Three strictly correlated electrons in a row of three model atoms

On a continuous line, the density ρ is a sum of normalized peaks, with weights 1 for exp(−1.5|x|), 1 for exp(−|x − 4|) and 1 for exp(−|x − 7|). Pairs at distance d repel with w = exp(−d/5)/d. V is the least mean repulsion of any plan, a joint distribution of the three positions with density ρ.

Bounds on the repulsion are rounded outwards (lower ones down, upper ones up), but the terms of a sum to the nearest. Gaps come from the printed numbers.

Let N(x) be the mean number to the left of x. For falling, convex w, Seidl's plan is optimal (Colombo, De Pascale and Di Marino): draw t uniformly from (0, 1), and put the electrons where N(x) = t, t + 1 and t + 2. It keeps the count in every interval as steady as whole numbers allow. Here the electrons' territories meet at x = 1.58 and 5.50.

To bound its energy, cut t into K equal slices. Since w is convex, a pair's mean repulsion in a slice is at least w at its mean distance (Jensen), and at most the chord of w there, drawn across all distances that the positions' ranges allow (w at the least, if they are unbounded). For K = 5, with the chords from unrounded positions:
t | ranges of the positions | mean positions | repulsion ≥ | ≤
0 to 0.2 | −∞ to −0.63, 1.58 to 3.06, 5.50 to 6.31 | −1.303, 2.407, 5.924 | 0.1283 + 0.0326 + 0.1407 ≥ 0.301 | 0.511
0.2 to 0.4 | −0.63 to −0.16, 3.06 to 3.73, 6.31 to 6.85 | −0.37, 3.43, 6.60 | 0.1231 + 0.0356 + 0.1673 ≥ 0.326 | 0.345
0.4 to 0.6 | −0.16 to 0.13, 3.73 to 4.16, 6.85 to 7.27 | −0.014, 3.950, 7.053 | 0.1142 + 0.0344 + 0.1733 ≥ 0.321 | 0.331
0.6 to 0.8 | 0.13 to 0.56, 4.16 to 4.70, 7.27 to 7.96 | 0.32, 4.41, 7.58 | 0.1079 + 0.0322 + 0.1673 ≥ 0.307 | 0.324
0.8 to 1 | 0.56 to 1.58, 4.70 to 5.50, 7.96 to ∞ | 0.97, 5.08, 8.96 | 0.1069 + 0.0253 + 0.1186 ≥ 0.250 | 0.412

Averaging over the slices, with the last upper bound standing for V in gap/V:
K | V ≥ | V ≤ | gap/V | time
1 | 0.298 | no bound | – | 0.01 s
2 | 0.299 | 0.748 | 148% | 0.02 s
5 | 0.3010 | 0.3846 | 27% | 0.03 s
20 | 0.3034 | 0.3114 | 2.6% | 0.09 s
100 | 0.30389 | 0.30457 | 0.22% | 0.4 s
500 | 0.303953 | 0.304024 | 0.023% | 2 s

The dual certificate is the Kantorovich potential u, whose slope at x is the leftward force from the other electrons when one is at x. With u(−∞) = 0, uncertified and from unrounded positions:
x | ρ | N(x) | the others | u′ | u
−2 | 0.039 | 0.026 | 1.8, 5.6 | 0.066 | 0.162
−1 | 0.17 | 0.115 | 2.6, 6.0 | 0.078 | 0.237
0 | 0.76 | 0.510 | 4.0, 7.1 | 0.063 | 0.308
1 | 0.19 | 0.915 | 5.1, 8.8 | 0.056 | 0.366
2 | 0.11 | 1.046 | −1.6, 5.7 | −0.003 | 0.401
3 | 0.20 | 1.188 | −0.7, 6.3 | 0.019 | 0.407
4 | 0.53 | 1.524 | 0.0, 7.1 | 0.040 | 0.437
5 | 0.25 | 1.883 | 0.9, 8.5 | 0.022 | 0.473
6 | 0.25 | 2.116 | −1.0, 2.6 | −0.085 | 0.436
7 | 0.52 | 2.475 | 0.0, 3.9 | −0.103 | 0.339
8 | 0.19 | 2.807 | 0.6, 4.7 | −0.090 | 0.242
9 | 0.071 | 2.929 | 1.1, 5.2 | −0.065 | 0.164
10 | 0.026 | 2.974 | 1.4, 5.4 | −0.042 | 0.111

Moving the peaks, with their shapes fixed (K = 200):
centres | V ≥ | V ≤
0, 2, 3.5 | 0.74457 | 0.74499
0, 3, 5.25 | 0.46189 | 0.46222
0, 6, 10.5 | 0.14750 | 0.14768
0, 8, 14 | 0.07883 | 0.07897